Adsorbed layer on the honeycomb lattice, with a hard core, V₅, V₆, V₇ and V₈

The infinite honeycomb lattice consists of the integer points (x, y) with x − y not divisible by 3, with metric R² = x² + xy + y². Each site has an occupation n = 0 or 1, and H = Σ V nᵢnⱼ, counting each pair once, with couplings labelled by symmetry class. No two particles may form a pair of class 1, 2, 3 or 4. The particles model adatoms on the threefold hollows of a close-packed layer, ignoring any lower symmetry of the substrate.

class | R² | example | pairs per site
1 | 1 | (1,0) to (0,1) | 3/2
2 | 3 | (2,0) to (0,1) | 3
3 | 4 | (−1,0) to (1,0) | 3/2
4 | 7 | (−2,0) to (0,1) | 3
5 | 9 | (−2,0) to (1,0) | 3
6 | 12 | (−2,0) to (0,2) | 3
7 | 13 | (4,0) to (0,1) | 3
8 | 16 | (−2,0) to (2,0) | 3/2

Bound the least energy per site E₀ at each coverage θ from 0 to close packing, for (V₅, V₆, V₇, V₈) = (5, 4, −2, 2), (8, 6, −3, 2), (6, 4, 2, 3) and (3, 2, 2, 1).

With spatial averages θ = ⟨n⟩ and P = ⟨nᵢnⱼ⟩, the energy per site is E = 3V₅P₅ + 3V₆P₆ + 3V₇P₇ + (3/2)V₈P₈. An inequality that holds in every state of a small cluster can be averaged over all the cluster's symmetry images. That makes it a linear constraint on these moments in any configuration, periodic or not. Below, a, b, c, … are the values on a cluster's sites, in order, and brackets give the classes of their pairs. Coexisting domains of two structures attain the chord between their points (θ, E). Kanamori's method proves a chord to be E₀ by writing E minus the chord as a sum of nonnegative terms.

For (5, 4, −2, 2), E = 15P₅ + 12P₆ − 6P₇ + 3P₈. A search of periodic cells suggests these structures, with moments (θ, P₅, P₆, P₇, P₈):
I: the empty lattice; (0, 0, 0, 0, 0); E = 0
II: particles only where 2x + 7y ≡ 1, 14 mod 36 (24-site cell); (1/12, 0, 0, 1/24, 0); E = −1/4
III: particles only where 7x − y ≡ 1, 5 mod 24 (16-site cell); (1/8, 1/24, 0, 1/24, 1/12); E = 5/8
IV: particles only at (1,0), with periods (3,0), (0,3) (6-site √3×√3 cell); (1/6, 1/6, 0, 0, 0); E = 5/2

On the 4-site cluster a (1,−1), b (1,0), c (4,0), d (0,1) [ab, ad, bd excluded; bc in class 5; ac, cd in 7], the integer N = a+b−c+d has ⟨N⟩ = 2θ and ⟨N²⟩ = 4θ − 2P₅ − 4P₇, so N(N−1) ≥ 0 gives L₁ = θ − P₅ − 2P₇ ≥ 0.
Chord I–II is exact, as E + 3θ = 3L₁ + 18P₅ + 12P₆ + 3P₈ ≥ 0.
On the 12-site cluster a (0,−2), b (2,−2), c (0,−1), d (1,−1), e (−2,0), f (−1,0), g (1,0), k (2,0), l (−1,1), m (0,1), o (−2,2), p (0,2) [51 pairs excluded; am, bl, cp, do, eg, fk in 5; ak, ao, be, bp, ep, ko in 6; ap, bo, ek in 8], N = a+b+c+d+e+f+g+k+l+m+o+p has ⟨N⟩ = 12θ and ⟨N²⟩ = 12θ + 12P₅ + 12P₆ + 6P₈, so (N−1)(N−2) ≥ 0 gives L₂ = 1 − 12θ + 6P₅ + 6P₆ + 3P₈ ≥ 0.
On a (4,−3), b (0,−2), c (2,−2), d (0,−1), e (1,−1), f (3,−1), g (−1,0), k (2,0), l (−1,1), m (2,1), o (3,1), p (0,2), r (1,2), add these lines, whose means follow the arrows:
  b + o → 2θ
  cl + fp → 2P₅
  ad + am − (bk + eo) → 0, in class 6
  −(ab + ao + bf + co) → −4P₇
  −(bp + lo) → −2P₈
  ag + ar − (bm + do) → 0, in a further class 9, with R² = 19
  al + ap − (br + go) → 0, in a further class 10, with R² = 21
Over 66 allowed states the least sum is 0, so L₃ = θ + P₅ − 2P₇ − P₈ ≥ 0.
Chord II–III is exact, as E − (21θ − 2) = 2L₂ + 3L₃ ≥ 0.
On a (0,−1), b (1,−1), c (−1,0), d (1,0), e (2,0), f (−1,1), g (0,1), k (−2,2), l (0,2) [ab, ac, ad, ae, af, ag, ak, bc, bd, be, bf, bg, bl, cd, cf, cg, ck, cl, de, df, dg, dk, dl, ef, eg, el, fg, fk, fl, gk, gl, kl excluded; al, bk, ce in 5; ek in 6], N = a+b+c+d+e+f+g+k+l has ⟨N⟩ = 9θ and ⟨N²⟩ = 9θ + 6P₅ + 2P₆, so (N−1)(N−2) ≥ 0 gives L₄ = 1 − 9θ + 3P₅ + P₆ ≥ 0.
Chord III–IV is exact, as E − (45θ − 5) = 3L₁ + L₂ + 4L₄ + 2P₆ ≥ 0.
On (1,0), (4,0), (0,2) [ac excluded; ab in 5; bc in 6], (a−b+c)(a−b+c−1) ≥ 0 gives L₅ = θ − P₅ − P₆ ≥ 0.
Also 1/6 − θ = (1/6)L₄ + (1/2)L₅ + (1/3)P₆, so IV is close-packed.

So at chemical potential μ the ground state has θ = 1/12 for −3 < μ < 21 and θ = 1/8 for 21 < μ < 45. A linear program at fixed θ also bounds E₀, starting from the range that the one-site moment leaves each term alone (Fréchet's inequalities). The table gives its bound at the θ of II, III and IV as larger clusters are admitted, and the worst gap there, relative to |E| = 5/2 of IV.

θ | 1/12 | 1/8 | 1/6 | gap
each term alone (Fréchet) | −1/2 | −3/4 | −1 | 140%
plus L on ≤ 3 sites | −1/2 | −3/4 | −1 | 140%
plus L on ≤ 4 sites | −1/4 | −3/8 | −1/2 | 120%
plus L on ≤ 9 sites | −1/4 | 3/8 | 5/2 | 10%
plus L on ≤ 12 sites | −1/4 | 5/8 | 5/2 | 0
plus L on ≤ 13 sites | −1/4 | 5/8 | 5/2 | 0

For (8, 6, −3, 2), E = 24P₅ + 18P₆ − 9P₇ + 3P₈. The candidates are:
I: θ = 0, E = 0
II: θ = 1/12, E = −3/8
V: particles only where 4x − y ≡ 1, 17 mod 33 (22-site cell); (1/11, 0, 0, 1/33, 1/33); E = −2/11
III: θ = 1/8, E = 7/8
IV: θ = 1/6, E = 4

Chord I–II is exact, as E + (9/2)θ = (9/2)L₁ + (57/2)P₅ + 18P₆ + 3P₈ ≥ 0.
Chord II–V is exact, as E − ((51/2)θ − 5/2) = (5/2)L₂ + (9/2)L₃ + (9/2)P₅ + 3P₆ ≥ 0.
On a (2,−2), b (3,−2), c (0,−1), d (1,−1), e (3,−1), f (−1,0), g (1,0), k (2,0), l (−1,1), m (0,1), o (2,1), p (0,2), r (1,2) [57 pairs excluded; al, ao, bm, ce, cp, dr, ep, fk, lo in 5; ap, bf, br, co, el, fr in 6; ar, bl, bp, cr, ef, fo in 7], N = a+b+c+d+e+f+g+k+l+m+o+p+r has ⟨N⟩ = 13θ and ⟨N²⟩ = 13θ + 18P₅ + 12P₆ + 12P₇, so (N−1)(N−2) ≥ 0 gives L₆ = 1 − 13θ + 9P₅ + 6P₆ + 6P₇ ≥ 0.
Chord V–III is exact, as E − (31θ − 3) = (11/4)L₂ + (21/4)L₃ + (1/4)L₆ ≥ 0.
Chord III–IV is exact, as E − (75θ − 17/2) = (9/2)L₁ + L₂ + (15/2)L₄ + (9/2)P₆ ≥ 0.
So θ = 1/12 for −9/2 < μ < 51/2, θ = 1/11 for 51/2 < μ < 31 and θ = 1/8 for 31 < μ < 75. At θ = 1/6 the linear program's bound, with Fréchet's inequalities always kept, drops from 4 to 5/2 without L₁ and 13/6 without L₄. No other single L matters there.

For (6, 4, 2, 3), E = 18P₅ + 12P₆ + 6P₇ + (9/2)P₈. The candidates are:
I: θ = 0, E = 0
VI: particles only where 4x − y ≡ 1 mod 21 (14-site √7×√7 cell); (1/14, 0, 0, 0, 0); E = 0
VII: particles only at (4,0), (0,1), with periods (3,3), (6,−6) (24-site cell); (1/12, 0, 0, 1/36, 0); E = 1/6
VIII: particles only at (1,−4), (5,−3), (8,−2), (−3,−1), (0,1), (3,2), (−4,3), (−2,6), (2,6), with periods (10,4), (−4,14) (104-site 2√13×2√13 cell); (9/104, 0, 1/156, 1/52, 1/156); E = 23/104
IX: particles only where 7x − y ≡ 1, 20 mod 30 (20-site cell); (1/10, 0, 1/30, 1/60, 0); E = 1/2
X: particles only where 4x − y ≡ 1 mod 12 (8-site cell); (1/8, 1/24, 1/24, 0, 0); E = 5/4
IV: θ = 1/6, E = 3

Chord I–VI is exact, as E = 18P₅ + 12P₆ + 6P₇ + (9/2)P₈ ≥ 0.
On a (2,−2), b (3,−2), c (0,−1), d (1,−1), e (3,−1), f (4,−1), g (−1,0), k (1,0), l (2,0), m (4,0), o (−1,1), p (0,1), r (2,1), s (3,1), t (0,2), u (1,2), v (−1,3), w (1,3), add:
  −(c + f + g + m) − 2(a + b + d + e + k + l + o + p + r + s + t + u) → −28θ
  2(ao + ar + bp + bs + du + et + or + ps) + ce + ct + df + fu + gl + gv + km + mw → 24P₅
  2(am + at + bg + bu + ds + eo) + cr + dv + ew + fp + gu + mt → 18P₆
  2(as + au + bo + bt) + cu + cv + dm + eg + ft + fw + gr + mp → 16P₇
  2os → 2P₈
  cs + fo − (gw + mv) → 0, in class 9
  gs + mo − (cw + fv) → 0, in class 10
Over 130 allowed states the least sum is −2, so L₇ = 1 − 14θ + 12P₅ + 9P₆ + 8P₇ + P₈ ≥ 0.
Chord VI–VII is not proved: E − (14θ − 25/24) = (7/24)L₂ + (3/4)L₇ + (29/4)P₅ + (7/2)P₆ + (23/8)P₈ ≥ 0 falls 1/24 short, at moments (1/12, 0, 0, 1/48, 0) for which no structure was found.
Chord VII–VIII is not proved: E − (17θ − 31/24) = (13/24)L₂ + (3/4)L₇ + (23/4)P₅ + 2P₆ + (17/8)P₈ ≥ 0 falls 1/24 short, at moments (1/12, 0, 0, 1/48, 0) for which no structure was found.
Chord VIII–IX is not proved: E − ((145/7)θ − 269/168) = (143/168)L₂ + (3/4)L₇ + (109/28)P₅ + (1/7)P₆ + (67/56)P₈ ≥ 0 falls 5/168 short.
On a (2,−2), b (0,−1), c (1,−1), d (3,−1), e (−1,0), f (1,0), g (2,0), k (−1,1), l (0,1), m (2,1), o (0,2), p (1,2) [50 pairs excluded; ak, am, bd, bo, cp, do, eg, km in 5; ao, bm, dk, ep in 6; ap, bp, de, em in 7], N = a+b+c+d+e+f+g+k+l+m+o+p has ⟨N⟩ = 12θ and ⟨N²⟩ = 12θ + 16P₅ + 8P₆ + 8P₇, so (N−1)(N−2) ≥ 0 gives L₈ = 1 − 12θ + 8P₅ + 4P₆ + 4P₇ ≥ 0.
Chord IX–X is exact, as E − (30θ − 5/2) = L₂ + (3/2)L₈ + (3/2)P₈ ≥ 0.
On a (0,−1), b (1,−1), c (−1,0), d (1,0), e (2,0), f (−1,1), g (0,1), k (2,1), l (0,2), m (1,2) [ab, ac, ad, ae, af, ag, bc, bd, be, bf, bg, bk, bl, cd, cf, cg, cl, de, df, dg, dk, dl, dm, ef, eg, ek, el, em, fg, fl, fm, gk, gl, gm, kl, km, lm excluded; al, bm, ce, fk in 5; ak, cm in 6; am, ck in 7], N = a+b+c+d+e+f+g+k+l+m has ⟨N⟩ = 10θ and ⟨N²⟩ = 10θ + 8P₅ + 4P₆ + 4P₇, so (N−1)(N−2) ≥ 0 gives L₉ = 1 − 10θ + 4P₅ + 2P₆ + 2P₇ ≥ 0.
Chord X–IV is exact, as E − (42θ − 4) = L₂ + 3L₉ + (3/2)P₈ ≥ 0.
So θ = 1/8 for 30 < μ < 42. This leaves out the structures next to an unproved chord.

For (3, 2, 2, 1), E = 9P₅ + 6P₆ + 6P₇ + (3/2)P₈. The candidates are:
I: θ = 0, E = 0
VI: θ = 1/14, E = 0
XI: particles only where 4x − y ≡ 1 mod 15 (10-site cell); (1/10, 1/30, 0, 0, 0); E = 3/10
X: θ = 1/8, E = 5/8
IV: θ = 1/6, E = 3/2

Chord I–VI is exact, as E = 9P₅ + 6P₆ + 6P₇ + (3/2)P₈ ≥ 0.
On a (2,−2), b (3,−2), c (0,−1), d (1,−1), e (3,−1), f (4,−1), g (−1,0), k (1,0), l (2,0), m (4,0), o (−1,1), p (0,1), r (2,1), s (3,1), t (−2,2), u (0,2), v (1,2), w (3,2), β (−2,3), γ (−1,3), ζ (1,3), η (2,3), κ (−1,4), ξ (0,4), add:
  −(a + b + c + f + g + m + t + w + β + η + κ + ξ) − 2(d + e + o + s + γ + ζ) − 3(k + l + p + r + u + v) → −42θ
  2(dv + eu + kζ + lγ + or + ps) + ao + ar + bp + bs + ce + cu + df + dt + ew + fv + gl + gγ + km + kβ + lη + mζ + oκ + pξ + rκ + sξ + tv + uw + βζ + γη → 36P₅
  am + au + bg + bv + cr + cβ + ds + dγ + eo + eζ + fp + fη + gv + kw + kκ + lt + lξ + mu + oζ + pη + rβ + sγ + tξ + wκ → 24P₆
  as + av + bo + bu + cv + cγ + dm + dβ + eg + eη + fu + fζ + gr + kη + kξ + lβ + lκ + mp + oξ + pw + rt + sκ + tζ + wγ → 24P₇
  dζ + eγ + os → 3P₈
Over 433 allowed states the least sum is −3, so L₁₀ = 1 − 14θ + 12P₅ + 8P₆ + 8P₇ + P₈ ≥ 0.
Chord VI–XI is exact, as E − ((21/2)θ − 3/4) = (3/4)L₁₀ + (3/4)P₈ ≥ 0.
Chord XI–X is exact, as E − (13θ − 1) = L₆ + (3/2)P₈ ≥ 0.
Chord X–IV is exact, as E − (21θ − 2) = (1/2)L₂ + (3/2)L₉ + 3P₇ ≥ 0.
So θ = 1/14 for 0 < μ < 21/2, θ = 1/10 for 21/2 < μ < 13 and θ = 1/8 for 13 < μ < 21.

The searches whose results were kept took 1 s, with candidate clusters and inequalities already listed.